Frustrating spins 1/2 and 5/2 on a 10-site fragment of the face-centred cubic lattice

Sites 1, 3, 4, 5, 6, 8, 10 have spin s = 1/2; sites 2, 7, 9 have spin s = 5/2. H = Σ J Sᵢ·Sⱼ over 15 bonds:
J = 1 on 1–4, 2–5, 3–4, 4–9, 5–9, 6–9, 7–8, 8–9, 9–10
J = x on 1–3, 4–5, 4–8, 5–6, 5–8, 8–10
As x rises from 0, bound the first point x* at which the ground state's total spin changes.

Bounds are rounded outwards (lower ones down, upper ones up), and the intercepts and slopes of the states' lines are rounded up. Percentages come from the printed bounds.

Write H = A + xB. For x ≤ 0, Lieb–Mattis applies to the sublattices {1,2,3,7,9} and {4,5,6,8,10}, of spins 2×1/2 + 3×5/2 = 17/2 and 5×1/2 = 5/2, so S = 6. Let E be the lowest energy with S = 6, and F that of the other 11 sectors. Certified diagonalization (0.5 s) gives, at x = 0:
S | multiplets | energy ≥ | slope ⟨B⟩ ≤
2 | 526 | −10.378 | 1.009
3 | 590 | −10.665 | 1.084
4 | 549 | −10.932 | 1.163
5 | 445 | −11.183 | 1.244
6 | 321 | −11.422 | 1.325
7 | 201 | −9.344 | 1.106
8 | 102 | −6.361 | 0.895
9 | 38 | −2.275 | 0.700
The 4 sectors left out have energy ≥ −10.058.

Split B into solvable pieces, with S(…) summing spins:
  0.5 S₅·S(4,6,8) ≥ −0.5×(1/2)×(3/2 + 1) = −0.625; likewise S₈·S(4,5,10)
  0.5 S₅·S(4,6) ≥ −0.5×(1/2)×(1 + 1) = −0.5; likewise S₈·S(4,10)
  S₁·S₃ ≥ −(1/2)×(1/2 + 1) = −0.75
Pairs in several pieces get their full J: 2×0.5 = 1 on 4–5, 5–6, 5–8 (and pairs equivalent by symmetry). So B ≥ −2×0.625 − 2×0.5 − 0.75 = −3. By Weyl, F ≥ −11.183 − 3x while E's state at x = 0 gives E ≤ −11.421 + 1.325x, so x* ≥ 0.238/4.325 ≥ 0.0550.

E and F are concave, so they lie above their chords and below their states' lines ⟨A⟩ + x⟨B⟩. The spin holds while one of E's lines is under F's chords, and has changed once one of F's lines is under E's chords. A coarse scan first finds the spin changed at x = 1, so start there.
x = 1: E ≥ −10.19 with line −11.285 + 1.096x, and F ≥ −10.664 (S = 5) with line −10.763 + 0.1x.
  −11.421 + 1.325x minus F's chord is −0.238 at 0 and 0.568 at 1, so x* ≥ 1×0.238/0.806 ≥ 0.29.
  −10.763 + 0.1x minus E's chord is 0.659 at 0 and −0.473 at 1, so x* ≤ 1×0.659/1.132 ≤ 0.59.
x = 0.5: E ≥ −10.778 with line −11.398 + 1.242x, and F ≥ −10.757 (S = 5) with line −10.885 + 0.257x.
  [0, 0.5] is safe: at worst, at 0.5, −10.777 < −10.757.
  −11.398 + 1.242x minus F's chord is −0.02 at 0.5 and 0.508 at 1, so x* ≥ 0.5 + 0.5×0.02/0.528 ≥ 0.5189.
  −10.885 + 0.257x minus E's chord is 0.0215 at 0.5 and −0.438 at 1, so x* ≤ 0.5 + 0.5×0.0215/0.4595 ≤ 0.5234.
x = 0.525: E ≥ −10.7468 with line −11.3959 + 1.2366x, and F ≥ −10.7505 (S = 5) with line −10.8824 + 0.2514x.
  −11.3959 + 1.2366x minus F's chord is −0.0206 at 0.5 and 0.003815 at 0.525, so x* ≥ 0.5 + 0.025×0.0206/0.024415 ≥ 0.5210.
  −10.8824 + 0.2514x minus E's chord is 0.0213 at 0.5 and −0.003615 at 0.525, so x* ≤ 0.5 + 0.025×0.0213/0.024915 ≤ 0.5214.

So 0.5210 ≤ x* ≤ 0.5214. The width is 0.077% of the lower end, and Weyl's bound reached 11% of that end. To first order in x, S = 5 would cross at (−11.183 + 11.422)/(1.325 − 1.244) ≈ 2.95. Classical spins start to cant near 0.500. Further diagonalization finds a ground state with S = 5 at x = 0.523 and 1; S = 4 at x = 1.5; S = 2 at x = 2; S = 1 at x = 3; S = 0 at x = 5; S = 3 at x = 10.